Ising model on the hexagonal diamond lattice, with J₁, J₁′, J₂, J₂′ and J₃

The infinite hexagonal diamond lattice has sites (1,0,−1), (0,0,0), (0,0,3), (1,0,4), repeated with periods (1,1,0), (−1,2,0) and (0,0,8), with metric R² = 8x² + 8xy + 8y² + z². Each site has a spin σ = ±1, and H = Σ J σᵢσⱼ, counting each pair once, with couplings labelled by symmetry class.

class | R² | example | pairs per site
1 | 9 | (1,0,−1) to (0,0,0), Δz = ±1 | 3/2
1′ | 9 | (0,0,0) to (0,0,3), Δz = ±3 | 1/2
2 | 24 | (0,0,0) to (1,1,0), Δz = 0 | 3
2′ | 24 | (0,0,0) to (1,0,4), Δz = ±4 | 3
3 | 25 | (0,0,−5) to (0,0,0) | 1/2

Bound the ground-state energy per site, E₀, for (J₁, J₁′, J₂, J₂′, J₃) = (12, −12, 4, −2, 7), (−12, −12, 5, 4, 4), (4, 4, 3, 1, −3) and (5, −5, 3, −1, 1).

With spatial averages C = ⟨σᵢσⱼ⟩, the energy per site is E = (3/2)J₁C₁ + (1/2)J₁′C₁′ + 3J₂C₂ + 3J₂′C₂′ + (1/2)J₃C₃. An inequality that holds in every state of a small cluster can be averaged over all the cluster's symmetry images. That makes it a linear constraint on these moments in any configuration, periodic or not. Below, a, b, c, … are the values on a cluster's sites, in order, and brackets give the classes of their pairs. Each step adds a constraint that the last optimum violates, and minimizes E again. The steps were picked from a wider search, with the final certificate known.

For (12, −12, 4, −2, 7), E = 18C₁ − 6C₁′ + 12C₂ − 6C₂′ + (7/2)C₃. Term by term, E ≥ −91/2 at the moments (C₁, C₁′, C₂, C₂′, C₃) = (−1, 1, −1, 1, −1).
On the triangle a (1,0,−1), b (0,0,0), c (1,1,0) [ab, ac in class 1; bc in 2], ⟨(a+b+c)²⟩ = 3 + 4C₁ + 2C₂ ≥ 1, as the sum is odd, so L₁ = 1 + 2C₁ + C₂ ≥ 0. It was −2 at the last optimum; now linear programming gives E ≥ −55/2 at (0, 1, −1, 1, −1).
On the triangle a (1,0,−1), b (0,0,0), c (0,0,3) [ab in 1; bc in 1′; ac in 2′], (a+b−c)² ≥ 1 gives L₂ = 1 + C₁ − C₁′ − C₂′ ≥ 0. It was −1; now E ≥ −43/2 at (0, 1, −1, 0, −1).
On (2,−1,0), (0,0,0), (1,1,0) [all pairs in class 2], (a+b+c)² ≥ 1 gives L₃ = 1 + 3C₂ ≥ 0. It was −2; now E ≥ −35/2 at (−1/3, 1, −1/3, −1/3, −1).
On (1,0,−1), (0,0,0), (1,0,4) [ab in 1; bc in 2′; ac in 3], (a+b+c)² ≥ 1 gives L₄ = 1 + C₁ + C₂′ + C₃ ≥ 0. It was −2/3, but (−1/3, 1/3, −1/3, 1/3, −1) still reaches −35/2.
On the centred tetrahedron a (1,0,−4), b (1,0,−1), c (2,−1,0), d (0,0,0), e (1,1,0) [bc, bd, be in 1; ab in 1′; cd, ce, de in 2; ac, ad, ae in 2′], ⟨(b+c+d+e−a)²⟩ = 5 + 6C₁ − 2C₁′ + 6C₂ − 6C₂′ ≥ 1, so L₅ = 2 + 3C₁ − C₁′ + 3C₂ − 3C₂′ ≥ 0. It was −4/3; now E ≥ −91/6 at (−1/3, 1, −1/3, −1/3, −1/3).
On a (1,0,−1), b (2,−1,0), c (0,0,0), d (1,1,0), e (1,0,4) [ab, ac, ad in 1; bc, bd, cd in 2; be, ce, de in 2′; ae in 3], ⟨(a+b+c+d+e)²⟩ = 5 + 6C₁ + 6C₂ + 6C₂′ + 2C₃ ≥ 1, so L₆ = 2 + 3C₁ + 3C₂ + 3C₂′ + C₃ ≥ 0. It was −4/3; now E ≥ −55/4 at (−1/2, 1/2, 0, 0, −1/2).
The certificate is E + 55/4 = (3/8)L₁ + (51/16)L₂ + (39/16)L₄ + (45/16)L₅ + (17/16)L₆, in which no term is negative. From above, a search of periodic cells suggests σ = −1 only at (0,−1,−4), (0,2,−4), (0,−1,−1), (4,0,−1), (2,1,−1), (0,2,−1), (2,−1,0), (0,0,0), (4,1,0), (−1,2,0), (0,0,3), (4,1,3), (−1,2,3), (0,3,3), (1,0,4), (2,1,4), with periods (3,0,8), (−3,0,8), (−2,4,8) (32-site cell). Per cell 36 of 48, 4 of 16, 48 of 96, 48 of 96 and 12 of 16 pairs are antiparallel, which matches the optimum, so E₀ = −55/4.
Relative to the ordering energy (a uniformly random configuration’s energy minus this one’s), 55/4, the gap went 231%, 100%, 56%, 27%, 27%, 10%, 0, and dropping one constraint reopens it to 1.8% (L₁), 10% (L₂), 7.9% (L₄), 27% (L₅) or 10% (L₆). For general couplings the multipliers are (9J₁ + 3J₁′ − 12J₂ − 3J₃)/8 on L₁, (3J₁ − 9J₁′ − 12J₂ + 12J₂′ − 3J₃)/16 on L₂, (3J₁ + 3J₁′ − 12J₂ − 12J₂′ + 9J₃)/16 on L₄, (J₁′ + 12J₂ + 3J₃ − 3J₁ − 12J₂′)/16 on L₅ and (12J₂ + 12J₂′ − 3J₁ − 3J₁′ − J₃)/16 on L₆. Varying J₂′ alone, the proof holds for −41/12 ≤ J₂′ ≤ 5/4. Below −41/12 the structure is beaten by σ = −1 only where z ≡ 0 mod 2 (4-site cell), with moments (−1, −1, 1, 1, −1). Above 5/4 it is beaten by σ = −1 only where x + y ≡ 0 mod 2 (8-site cell), with moments (−1/3, 1, −1/3, −1/3, 1).

For (−12, −12, 5, 4, 4), E = −18C₁ − 6C₁′ + 15C₂ + 12C₂′ + 2C₃. With L₁ to L₆, E ≥ −43 at (1, 1, −1/3, −1, −1).
On the sites of L₁, (b+c−a)² ≥ 1 gives L₇ = 1 − 2C₁ + C₂ ≥ 0. It was −4/3; now E ≥ −28 at (1/2, 1, 0, −1, −1/2).
On (1,0,−4), (0,0,0), (1,1,0) [bc in 2; ab, ac in 2′], (a+b+c)² ≥ 1 gives L₈ = 1 + C₂ + 2C₂′ ≥ 0. It was −1; now E ≥ −23 at (1, 1, 1, −1, −1).
On the sites of L₂, (a−b+c)² ≥ 1 gives L₉ = 1 − C₁ − C₁′ + C₂′ ≥ 0. It was −2; now E ≥ −19 at (1/3, 1/3, −1/3, −1/3, −1).
On the sites of L₅, ⟨(a−b+c+d+e)²⟩ = 5 − 6C₁ − 2C₁′ + 6C₂ + 6C₂′ ≥ 1, so L₁₀ = 2 − 3C₁ − C₁′ + 3C₂ + 3C₂′ ≥ 0. It was −4/3; now E ≥ −15 at (1/3, 1, −1/3, 1/3, −1).
On the sites of L₄, (a−b+c)² ≥ 1 gives L₁₁ = 1 − C₁ − C₂′ + C₃ ≥ 0. It was −2/3; now E ≥ −41/3 at (1/3, 1, −1/3, 1/3, −1/3).
On the sites of L₆, ⟨(b+c+d−a−e)²⟩ = 5 − 6C₁ + 6C₂ − 6C₂′ + 2C₃ ≥ 1, so L₁₂ = 2 − 3C₁ + 3C₂ − 3C₂′ + C₃ ≥ 0. It was −4/3; now E ≥ −13 at (1/2, 1/2, 0, 0, −1/2).
The certificate is E + 13 = (3/2)L₉ + (9/2)L₁₀ + (3/2)L₁₁ + (1/2)L₁₂. Take σ = −1 only where 8x + 8y + z ≡ 0, 3, 4, 7 mod 16 (8-site cell). Per cell 6 of 12, 0 of 4, 16 of 24, 12 of 24 and 4 of 4 pairs are antiparallel, and the moments are (0, 1, −1/3, 0, −1), so E₀ = −13.
Relative to the ordering energy, 13, the gap went 231%, 115%, 77%, 46%, 15%, 5.1%, 0, and dropping one constraint reopens it to 5.1% (L₉), 46% (L₁₀), 5.1% (L₁₁) or 5.1% (L₁₂). The simpler choice of σ = −1 only where 2x − 2y + 3z ≡ 0, 5 mod 6 (4-site cell) has moments (1, −1, 1, −1, −1), so the certificate's nonzero term is L₁₂ = 4, and it lies (1/2)·4 = 2 above the lower bound.

For (4, 4, 3, 1, −3), E = 6C₁ + 2C₁′ + 9C₂ + 3C₂′ − (3/2)C₃. With L₁ to L₁₂, E ≥ −19/2 at (−1/3, −1, −1/3, −1/3, 1).
On the sites of L₂, (a+b+c)² ≥ 1 gives L₁₃ = 1 + C₁ + C₁′ + C₂′ ≥ 0. It was −2/3; now E ≥ −49/6 at (−1/3, −1/3, −1/3, −1/3, 1).
On the sites of L₅, ⟨(a+b+c+d+e)²⟩ = 5 + 6C₁ + 2C₁′ + 6C₂ + 6C₂′ ≥ 1, so L₁₄ = 2 + 3C₁ + C₁′ + 3C₂ + 3C₂′ ≥ 0. It was −4/3; now E ≥ −15/2 at (−1/3, −1, −1/3, 1/3, 1).
On the sites of L₄, (a+b−c)² ≥ 1 gives L₁₅ = 1 + C₁ − C₂′ − C₃ ≥ 0. It was −2/3; now E ≥ −13/2 at (−1/3, −1, −1/3, 1/3, 1/3).
The certificate is E + 13/2 = (3/2)L₃ + (3/2)L₁₄ + (3/2)L₁₅ + (1/2)(1 + C₁′). Take σ = −1 only where 8x + 8y + z ≡ 0, 7, 11, 12 mod 16 (8-site cell). Per cell 6 of 12, 4 of 4, 16 of 24, 12 of 24 and 0 of 4 pairs are antiparallel, and the moments are (0, −1, −1/3, 0, 1), so E₀ = −13/2.
Relative to the ordering energy, 13/2, the gap went 46%, 26%, 15%, 0, and dropping one constraint reopens it to 26% (L₃), 26% (L₁₄) or 15% (L₁₅). The simpler choice of σ = −1 only where x − y ≡ 0 mod 3 (4-site cell) has moments (−1, 1, 1, −1, 1), so the certificate's nonzero terms are L₃ = 4 and 1 + C₁′ = 2, and it lies (3/2)·4 + (1/2)·2 = 7 above the lower bound.

For (5, −5, 3, −1, 1), E = (15/2)C₁ − (5/2)C₁′ + 9C₂ − 3C₂′ + (1/2)C₃. With L₁ to L₁₅, E ≥ −13/2 at (−1/3, 1, −1/3, −1/3, 1).
The certificate is E + 13/2 = (1/4)L₃ + 2L₅ + (1/2)L₆ + (3/4)L₈ + (1/2)(1 − C₁′). Take σ = −1 only where x + y ≡ 0 mod 2 (8-site cell). Per cell 8 of 12, 0 of 4, 16 of 24, 16 of 24 and 0 of 4 pairs are antiparallel, which matches the optimum, so E₀ = −13/2.
Relative to the ordering energy, 13/2, dropping one constraint reopens the gap to 21% (L₅) or 10% (L₆). Dropping just L₃ or L₈ costs nothing. As C₃ = 1 + L₃ − L₅ + L₆ − 3L₈ + (1 − C₁′), and C₃ ≤ 1 always, any configuration within ε of E₀ has 1 − 4ε ≤ C₃ ≤ 1.

The searches whose results were kept took 0.6 s.